13 repelling beads joined by 18 springs

Classical beads a to m move in a plane. Each of the springs ab, ai, ak, bc, bm, cd, cm, de, dk, ef, el, fg, fl, gh, gk, hi, hj, ij has the energy r²/2, and each of the 78 pairs of beads adds −ln r, r being their distance. Springs can cross. Enclose the lowest energy E₀.

Bounds are rounded outwards (lower ones down, upper ones up), the best c down, and energies in other dimensions up. Gaps come from the printed bounds.

For any w > 0, −ln r ≥ m(w) − wr²/2 with m = (1 + ln w)/2, and equality at w = 1/r². Giving each pair a weight w leaves Σ m(w) plus a quadratic form in the positions, with the matrix Ω = L − L(w), where L is the springs' graph Laplacian and L(w) that of the weights. So Ω ⪰ 0 proves E₀ ≥ Σ m(w).

Equal weights. The degrees are 3, 3, 3, 3, 3, 3, 3, 3, 3, 2, 3, 2, 2, and det(λ − L) = λ(λ − 4)(λ³ − 10λ² + 30λ − 26)(λ⁴ − 11λ³ + 40λ² − 53λ + 17)². Its lowest nonzero root, 0.4626, must cover the eigenvalue 13w of L(w), so w = 0.03558 (rounded down) and E₀ ≥ −91.11.

Paths. There are 18, 24, 21, 15 pairs at graph distances D = 1, 2, 3, 4. Try w = c/D². By Cauchy–Schwarz a pair's r² is at most D times the sum of r² along a shortest path, so it loads each spring there by c/D, shared equally among such paths. The loads, divided by c, are
ab ai cd de fg gh: 1 + 4/2 + (11/2)/3 + (9/2)/4 = 5.9583
ak dk gk: 1 + 4/2 + 5/3 + 3/4 = 5.4167
bc ef hi: 1 + 2/2 + 2/3 + 3/4 = 3.4167
bm cm el fl hj ij: 1 + 1/2 + (3/2)/3 + (5/2)/4 = 2.625
Loads up to 1 keep Ω ⪰ 0, so c ≈ 0.1678. The unrounded c gives m ≈ −0.3924, −1.0855, −1.4910, −1.7787 and E₀ ≥ −91.11. Testing Ω directly allows c = 0.237, for −77.65.

Free weights. E is convex in the Gram matrix of the beads, so its minimum in 12 dimensions is easy to find, and its unrounded distances give the best w, here rounded down.
pairs | D | r | w | m
ab ai cd de fg gh | 1 | 2.715 | 0.135 | −0.50124
ak dk gk | 1 | 2.106 | 0.225 | −0.24583
bc ef hi | 1 | 1.500 | 0.444 | 0.09403
bm cm el fl hj ij | 1 | 1.511 | 0.437 | 0.08609
ac ah bd df eg gi | 2 | 3.584 | 0.0778 | −0.77681
ad ag dg | 2 | 3.648 | 0.0751 | −0.79447
aj am dl dm gj gl | 2 | 4.220 | 0.0561 | −0.94031
bi ce fh | 2 | 5.394 | 0.0343 | −1.18630
bk ck ek fk hk ik | 2 | 3.626 | 0.076 | −0.78851
ae af bg cg dh di | 3 | 5.703 | 0.0307 | −1.24175
be bh cf ci eh fi | 3 | 6.280 | 0.0253 | −1.33848
bj cl em fj hl im | 3 | 6.905 | 0.0209 | −1.43400
jk kl km | 3 | 4.859 | 0.0423 | −1.08148
al dj gm | 4 | 6.965 | 0.0206 | −1.44123
bf ch ei | 4 | 6.894 | 0.021 | −1.43162
bl cj ej fm hm il | 4 | 7.765 | 0.0165 | −1.55220
jl jm lm | 4 | 8.416 | 0.0141 | −1.63079
Ω has the diagonal 2.005, 1.656, 1.656, 2.005, 1.656, 1.656, 2.005, 1.656, 1.656, 0.848, 1.742, 0.848, 0.848, and exact elimination finds only the positive pivots 2.01, 1.28, 1.44, 1.52, 1.19, 1.43, 1.51, 1.16, 1.01, 0.06, 0.01, 0.001. So E₀ ≥ −74.077. Weights of 14 digits (0.01 s) give −73.994971, and with the best of 150 descents in 2D,
−73.994971 ≤ E₀ ≤ −73.994970.

Relative to the spring energy, which the virial theorem fixes at 39, the gap is 44% with equal weights, 44% with paths, 9.4% with the best c and under 0.0001% with free weights. The relaxed optimum spans 2 dimensions (numerically), with Σx² = 81.5, 81.5 along its principal axes. In 1D the best found is −56.686.